The head of the 3 ← 0 band of ¹¹³In¹²⁸Te

For the ²Σ⁺ state of ¹¹³In¹²⁸Te, with electron spin ignored, let ρ = r/(2.605 Å) > 0 be the scaled bond length and z = 1 − 1/ρ. At rotational quantum number J, in cm⁻¹,

H_J = 0.04142(−d²/dρ² + J(J + 1)/ρ²) + V, V = 248400z² − 497000z³ − 175000z⁴ + 1061000z⁵ + 25000000z⁶.

The constant B = 0.04142 belongs to the reduced mass 59.969 u. V was fitted to CCSD(T)/def2-TZVPP energies from 2.44 to 2.92 Å (rms error 0.7 cm⁻¹ about its unrounded minimum) and made to keep a single well outside that range; the rounded numbers define H_J.

Its eigenvalues are E(v, J), v = 0, 1, …. The R branch has lines R(J) = E(3, J + 1) − E(0, J). Find a J at which they stop rising and turn back, and prove it. All claims are about this model, not about experiment.

Bounds, including derived ones, are rounded outwards (lower ones down, upper ones up). Widths come from the rounded bounds, not all of which are printed.

An uncertified grid solution has rotational constants B₀ = 0.0413438 and B₃ = 0.0408847. With m = J + 1 the lines are then near 600.08 + 0.0822285m − 0.0004591m², highest at J ≈ 88.6. The centrifugal term −4Dm³, with D = 0.04142²/248400 = 6.91×10⁻⁹, moves this to 87.8, and the grid's own lines peak at J = 87. A proof needs opposite signs for

R(87) − R(86) = E(3, 88) − E(3, 87) − E(0, 87) + E(0, 86),
R(88) − R(87) = E(3, 89) − E(3, 88) − E(0, 88) + E(0, 87).

Upper bounds alone decide neither. Sharp lower bounds up to v = 3 need a rough one on v = 4. Sturm's theorem gives V ≥ 188800(z − 0.0018)² − 3 on z < 1. This Kratzer potential has the exact levels 188800·0.9982²·(1 − g/n²) − 3, with g = 188800/0.04142 = 4558184.45 and n = v + ½ + √(g + (J + ½)²). Hence E(4, 86) ≥ 1093.8 (n = 2141.242077), E(4, 87) ≥ 1100.9 (n = 2141.282792), E(4, 88) ≥ 1108.1 (n = 2141.323975) and E(4, 89) ≥ 1115.4 (n = 2141.365626).

At J = 88, the 4 functions ρ^(2413.1 + k) exp(−2400ρ), k = 0, 1, 2, 3, have Ritz values θ = 424.6190, 624.9349, 823.8782, 1021.5168, rounded up. The residuals (H − θᵢ)φᵢ of the Ritz vectors have the Gram matrix

G ≈ [1.14041, −7.62650, 0.735743, 0.994119; −7.62650, 52.2243, −15.7078, 5.01287; 0.735743, −15.7078, 128.532, −34.8405; 0.994119, 5.01287, −34.8405, 250.732].

The distances to 1108.1 are d = 683.481, 483.165, 284.222, 86.5833. Lehmann's lower bounds are the eigenvalues of the matrix form of Temple's formula,

θᵢδᵢⱼ − Gᵢⱼ/√(dᵢdⱼ) ≈ [424.6173, 0.0133, −0.0017, −0.0041; 0.0133, 624.8267, 0.0424, −0.0245; −0.0017, 0.0424, 823.4259, 0.2221; −0.0041, −0.0245, 0.2221, 1018.6209],

namely E(0, 88) ≥ 424.6172, E(1, 88) ≥ 624.8267, E(2, 88) ≥ 823.4256 and E(3, 88) ≥ 1018.6211.

The table's first two rows take their upper bounds from ρ^2413.1 to ρ^2416.1, times exp(−2400ρ), and each later row adds one power at either end. Widths of enclosures are relative to 2B = 0.08284, the spacing of lines near the band's origin. Bounds that are not printed are kept to 7 decimals. Lehmann's times leave out optimizing the Kratzer potential and the exponents.

lower bounds | width of E(0, 88) | width of E(3, 88) | R(87) − R(86) | R(88) − R(87) | time
Kratzer | 20600% | 106000% | [−106, 106] | [−106, 106] | 200 ms
Lehmann, 4 functions | 2.2% | 3500% | [−2.9, 2.9] | [−3.0, 2.9] | 30 ms
Lehmann, 6 functions | 0.016% | 3410% | [−2.9, 2.9] | [−2.9, 2.9] | 30 ms
Lehmann, 8 functions | 0.00012% | 9.1% | [−0.007, 0.009] | [−0.008, 0.008] | 40 ms
Lehmann, 10 functions | 0.00012% | 0.14% | [0.00079, 0.00102] | [−0.00016, 0.00008] | 40 ms
Lehmann, 12 functions | 0.00012% | 0.011% | [0.000898, 0.000917] | [−0.000047, −0.000027] | 50 ms
Lehmann, 14 functions | 0.00012% | 0.00012% | [0.0009072, 0.0009076] | [−0.0000373, −0.0000369] | 60 ms

Both signs are first decided with 12 functions. The last row gives

J | E(0, J) | E(3, J + 1) | R(J)
86 | [410.1844288, 410.1844289] | [1013.9224726, 1013.9224727] | [603.7380437, 603.7380439]
87 | [417.3599577, 417.3599578] | [1021.0989089, 1021.0989090] | [603.7389511, 603.7389513]
88 | [424.6175352, 424.6175353] | [1028.3564493, 1028.3564494] | [603.7389140, 603.7389142]

So the R branch of ¹¹³In¹²⁸Te turns back at J = 87, about 3.66 cm⁻¹ above the band's origin. The rigid estimate 88.6 is 2 lines too late, and the corrected one, 87.8, is 1 line too late.

Gaps and ratios use the printed bounds unless stated. Intermediate decimals and uncertified values are each rounded from full precision.